A particle in a polyomino of 15 squares with two partitions

· · A B ·
C D E F G
H I J K ·
L M N O ·

A to O are unit squares. Walls of zero thickness stand between D and E and between N and O. Bound the lowest eigenvalue λ of the continuum −∇² in the lettered region, with ψ = 0 on its walls. How much does λ rise when one square is removed?

Bounds, including those on each rise, are rounded outwards (lower ones down, upper ones up). Gaps and rises come from the printed bounds.

Enlarging the region lowers λ, so the enclosing 5×4 box gives λ ≥ π²(1/25 + 1/16) ≥ 1.011. Rounding it into a disc of the same area 15 also lowers it (Faber–Krahn), so λ ≥ 2.4048²π/15 ≥ 1.211. Along a wall-to-wall chord of length ℓ, the kinetic energy is at least π²/ℓ² per unit probability. Summed over the axis-parallel chords through a point, 1/ℓ² is 1/16 + 1/16 = 1/8 in J and K; 1/16 + 1/9 = 25/144 in E, F, H, I and N; 1/9 + 1/9 = 2/9 in L and M; 1/16 + 1/4 = 5/16 in A and B; 1/9 + 1/4 = 13/36 in C and D; 1/16 + 1 = 17/16 in O; and no less in G. So λ ≥ π²/8 ≥ 1.233.

The inscribed 2×3 rectangle ABEFJK gives λ ≤ 13π²/36 ≤ 3.565. A better trial state mixes the normalized ground states of four rectangles, each extended by zero: u₁ on ABEFJK (2×3, level 3.565), u₂ on CDHILM (2×3, level 3.565), u₃ on HIJLMN (3×2, level 3.565) and u₄ on HIJK (4×1, level 10.49). Where they overlap, (∫uᵢuⱼ, ∫∇uᵢ·∇uⱼ) is (0.0347, −0.242) for u₁u₃; (0.214, 0.369) for u₁u₄; (0.656, 1.44) for u₂u₃; (0.429, 0.737) for u₂u₄; (0.534, 1.65) for u₃u₄. These are rounded to the safe side, and ψ = 6u₁ + 9u₂ + 10u₃ + u₄ has ∫ψ² ≥ 361.214 and ∫|∇ψ|² ≤ 1064.949, so λ ≤ 2.949.

Hersch's method gives each shared edge its own number p, and adds p∫ψ² over that edge to the energy on one side and −p∫ψ² on the other, which changes nothing in total. Each square then separates into intervals with these Robin coefficients at their ends (∞ at walls), and λ is at least the lowest square's level. The table gives each interval's two coefficients and its ground state, with rounded constants and coordinates measured within the square, and adds up the exact levels, each rounded down.

square | x ends: ground state | y ends: ground state | level ≥
A | (∞, −0.3): sin(1.35x) | (−0.9, ∞): sin(0.542(1−y)) | 1.829 + 0.294 = 2.123
B | (0.3, ∞): sin(1.74(1−x)) | (−1.3, ∞): sinh(0.978(1−y)) | 3.032 − 0.956 = 2.076
C | (∞, −0.6): sin(1.05x) | (−0.6, ∞): sin(1.05(1−y)) | 1.108 + 1.108 = 2.216
D | (0.6, ∞): sin(1.88(1−x)) | (−1.4, ∞): sinh(1.14(1−y)) | 3.533 − 1.301 = 2.232
E | (∞, 0.2): sin(1.69x) | (−0.9, 0.9): exp(−0.9y) | 2.851 − 0.810 = 2.041
F | (−0.2, 2.8): sin(1.03(1−x) + 0.35) | (0.1, 1.3): cos(1.01y − 0.099) | 1.054 + 1.018 = 2.072
G | (−2.8, ∞): sinh(2.78(1−x)) | (∞, ∞): sin(πy) | −7.720 + 9.869 = 2.149
H | (∞, −0.6): sin(1.05x) | (0.5, 0.6): cos(1.00y − 0.46) | 1.108 + 1.004 = 2.112
I | (0.6, 0.1): cos(0.782x − 0.65) | (0.5, 1.4): cos(1.23y − 0.39) | 0.611 + 1.521 = 2.132
J | (−0.1, 0.7): cos(0.663x + 0.15) | (1, 0.9): cos(1.28y − 0.66) | 0.439 + 1.632 = 2.071
K | (−0.7, ∞): sin(0.921(1−x)) | (2.8, −0.1): sin(1.10y + 0.38) | 0.847 + 1.220 = 2.067
L | (∞, −0.7): sin(0.921x) | (∞, −0.5): sin(1.17y) | 0.847 + 1.358 = 2.205
M | (0.7, 0.2): cos(0.889x − 0.67) | (∞, −0.5): sin(1.17y) | 0.789 + 1.358 = 2.147
N | (−0.2, ∞): sin(1.43(1−x)) | (∞, −1): y | 2.050
O | (∞, ∞): sin(πx) | (∞, −2.8): sinh(2.78y) | 9.869 − 7.720 = 2.149

Hence λ ≥ 2.041, set by E. Subdividing tightens this. Each row below uses the optimal p on its grid for the lower bound, and Rayleigh–Ritz with piecewise biquadratic functions for the upper one. Graded parts grow as 1:3:5:… from both ends.

parts per side | numbers p | functions | lower | upper | gap/upper | time
1 | 19 | 39 | 2.107 | 2.518 | 16% | 9 ms
2 equal | 98 | 197 | 2.230 | 2.469 | 9.7% | 20 ms
4 equal | 436 | 873 | 2.316 | 2.444 | 5.2% | 50 ms
8 equal | 1832 | 3665 | 2.365 | 2.431 | 2.7% | 0.2 s
8 graded | 1832 | 3665 | 2.391 | 2.421 | 1.2% | 0.2 s
16 graded | 7504 | 15009 | 2.4093 | 2.4185 | 0.38% | 1.2 s

The certificate's 2.041 closes 68% of the gap between the chords' 1.233 and the upper bound 2.4185.

Removing a square can only raise λ. The same method encloses the new level, here for seven of the squares, favouring the well-occupied ones, beside the (uncertified) probability that each held before. Rises are measured from [2.4093, 2.4185].

removed | probability | lower | upper | rise
D | 3.7% | 2.764 | 2.779 | 14% to 16%
F, which cuts off G | 5.7% | 2.576 | 2.587 | 6.5% to 7.4%
H | 9.7% | 2.817 | 2.836 | 16% to 18%
I | 27% | 3.132 | 3.142 | 29% to 31%
J, which cuts off ABEFGKO | 18% | 3.481 | 3.483 | 43% to 45%
K, which cuts off O | 4.2% | 2.639 | 2.648 | 9.1% to 10.0%
M | 12% | 2.990 | 3.005 | 23% to 25%